Concavity in a coupling for hard-core bosons on a graph of six sites and six bonds

The bonds ⟨ij⟩ are 1–2, 2–3, 2–4, 2–5, 2–6, 5–6. N bosons, at most one to a site, have H = Σ [V nᵢnⱼ − t(bᵢ†bⱼ + bⱼ†bᵢ)]. Bound the lowest eigenvalue E(V) over the whole range given, and at its midpoint the ground-state mean O of dH/dV, which is Σ nᵢnⱼ.
  (a) N = 3; t = 1 on 5–6 and 2 elsewhere; −2 ≤ V ≤ 4
  (b) N = 3; t = 3 on 1–2, 2–3, 2–4 and 2 elsewhere; −2 ≤ V ≤ 0
  (c) N = 3; t = 1; −4 ≤ V ≤ 0
  (d) N = 3; t = 2; 2 ≤ V ≤ 4

Bounds are rounded outwards (lower ones down, upper ones up). Percentages come from the rounded numbers as printed.

(a) No off-diagonal element is positive, so by Perron–Frobenius some ground state is nonnegative and has every symmetry. Up to the site permutations (1 3 4), (1 3) and (5 6), the amplitudes (with their weights) are ψ₁ on 111000 (3), ψ₂ on 110010 (6), ψ₃ on 101100 (1), ψ₄ on 101010 (6), ψ₅ on 100011 (3), ψ₆ on 010011 (1). The weight w counts the configurations that share an amplitude. H is symmetric for the squared norm Σ wψ², and ⟨H⟩ = Σ wψ(Hψ)/Σ wψ². On the amplitudes, H acts as
  (Hψ)₁ = 2Vψ₁ − 2ψ₃ − 4ψ₄
  (Hψ)₂ = (−1 + 2V)ψ₂ − 4ψ₄ − 2ψ₅
  (Hψ)₃ = −6ψ₁
  (Hψ)₄ = −2ψ₁ − 4ψ₂ − ψ₄
  (Hψ)₅ = −4ψ₂ + Vψ₅ − 2ψ₆
  (Hψ)₆ = −6ψ₅ + 3Vψ₆

For any positive ψ, the lowest level is a weighted average of the entry-by-entry ratios Hψ/ψ, as the overlap of ψ with that nonnegative ground state shows. So the least ratio is a lower bound (Barta). Barta's bound at the two ends:
  at V = −2, ψ = (21, 34, 14, 21, 34, 59) gives Hψ = (−196, −322, −126, −199, −322, −558) and E ≥ −199/21 ≥ −9.48
  at V = 4, ψ = (25, 22, 41, 52, 13, 5) gives Hψ = (−90, −80, −150, −190, −46, −18) and E ≥ −150/41 ≥ −3.66
A minimum of linear functions is concave, so in between E lies above the chord through these bounds: E ≥ −7.54 + 0.97V.

The trial state (11, 12, 12, 15, 9, 6) gives
  E ≤ [−2772 − 6480 − 792 − 7650 − 1620 − 324 + (726 + 1728 + 243 + 108)V]/(363 + 864 + 144 + 1350 + 243 + 36) = (−19638 + 2805V)/3000,
so −6.570 ≤ E(1) ≤ −5.61. The midpoint's ground state is a trial state at both ends, so E(midpoint ± s) ≤ E(midpoint) ± sO. Thus (−3.66 + 5.61)/3 ≤ O ≤ (−5.61 + 9.48)/3, or 0.650 ≤ O ≤ 1.290. Numerically (uncertified) E(1) ≈ −5.612 and O ≈ 0.929, so the range is 69% of |O|.

(b) Now
  (Hψ)₁ = 2Vψ₁ − 3ψ₃ − 4ψ₄
  (Hψ)₂ = (−2 + 2V)ψ₂ − 6ψ₄ − 2ψ₅
  (Hψ)₃ = −9ψ₁
  (Hψ)₄ = −2ψ₁ − 6ψ₂ − 2ψ₄
  (Hψ)₅ = −4ψ₂ + Vψ₅ − 3ψ₆
  (Hψ)₆ = −9ψ₅ + 3Vψ₆

Barta's bound at the two ends:
  at V = −2, ψ = (23, 43, 18, 31, 33, 51) gives Hψ = (−270, −510, −207, −366, −391, −603) and E ≥ −510/43 ≥ −11.87
  at V = 0, ψ = (36, 57, 35, 57, 36, 35) gives Hψ = (−333, −528, −324, −528, −333, −324) and E ≥ −176/19 ≥ −9.27
The chord gives E ≥ −9.27 + 1.3V.

The trial state (8, 14, 7, 12, 10, 12) gives
  E ≤ [−1656 − 10080 − 504 − 8928 − 2760 − 1080 + (384 + 2352 + 300 + 432)V]/(192 + 1176 + 49 + 864 + 300 + 144) = (−25008 + 3468V)/2725,
so −10.570 ≤ E(−1) ≤ −10.44. The ends then give (−9.27 + 10.44) ≤ O ≤ (−10.44 + 11.87), or 1.170 ≤ O ≤ 1.430. Numerically E(−1) ≈ −10.452 and O ≈ 1.280, so the range is 20% of |O|.

(c) Now
  (Hψ)₁ = 2Vψ₁ − ψ₃ − 2ψ₄
  (Hψ)₂ = (−1 + 2V)ψ₂ − 2ψ₄ − ψ₅
  (Hψ)₃ = −3ψ₁
  (Hψ)₄ = −ψ₁ − 2ψ₂ − ψ₄
  (Hψ)₅ = −2ψ₂ + Vψ₅ − ψ₆
  (Hψ)₆ = −3ψ₅ + 3Vψ₆

Barta's bound at the two ends:
  at V = −4, ψ = (1, 3, 1, 1, 8, 60) gives Hψ = (−11, −37, −3, −8, −98, −744) and E ≥ −62/5 = −12.4
  at V = 0, ψ = (16, 23, 13, 23, 16, 13) gives Hψ = (−59, −85, −48, −85, −59, −48) and E ≥ −85/23 ≥ −3.70
The chord gives E ≥ −3.7 + 2.175V.

The trial state (1, 3, 0, 1, 4, 12) gives
  E ≤ [−6 − 162 − 48 − 216 − 144 + (6 + 108 + 48 + 432)V]/(3 + 54 + 6 + 48 + 144) = (−576 + 594V)/255,
so −8.050 ≤ E(−2) ≤ −6.91. The ends then give (−3.7 + 6.91)/2 ≤ O ≤ (−6.91 + 12.4)/2, or 1.605 ≤ O ≤ 2.745. Numerically E(−2) ≈ −6.936 and O ≈ 2.316, so the range is 49% of |O|.

(d) Now
  (Hψ)₁ = 2Vψ₁ − 2ψ₃ − 4ψ₄
  (Hψ)₂ = (−2 + 2V)ψ₂ − 4ψ₄ − 2ψ₅
  (Hψ)₃ = −6ψ₁
  (Hψ)₄ = −2ψ₁ − 4ψ₂ − 2ψ₄
  (Hψ)₅ = −4ψ₂ + Vψ₅ − 2ψ₆
  (Hψ)₆ = −6ψ₅ + 3Vψ₆

Barta's bound at the two ends:
  at V = 2, ψ = (25, 29, 27, 46, 18, 10) gives Hψ = (−138, −162, −150, −258, −100, −48) and E ≥ −129/23 ≥ −5.61
  at V = 4, ψ = (24, 25, 32, 59, 13, 5) gives Hψ = (−108, −112, −144, −266, −58, −18) and E ≥ −266/59 ≥ −4.51
The chord gives E ≥ −6.71 + 0.55V.

The trial state (7, 7, 8, 14, 4, 2) gives
  E ≤ [−1512 − 3276 − 336 − 5880 − 384 − 48 + (294 + 588 + 48 + 12)V]/(147 + 294 + 64 + 1176 + 48 + 4) = (−11436 + 942V)/1733,
so −5.060 ≤ E(3) ≤ −4.96. The ends then give (−4.51 + 4.96) ≤ O ≤ (−4.96 + 5.61), or 0.450 ≤ O ≤ 0.650. Numerically E(3) ≈ −4.973 and O ≈ 0.537, so the range is 37% of |O|.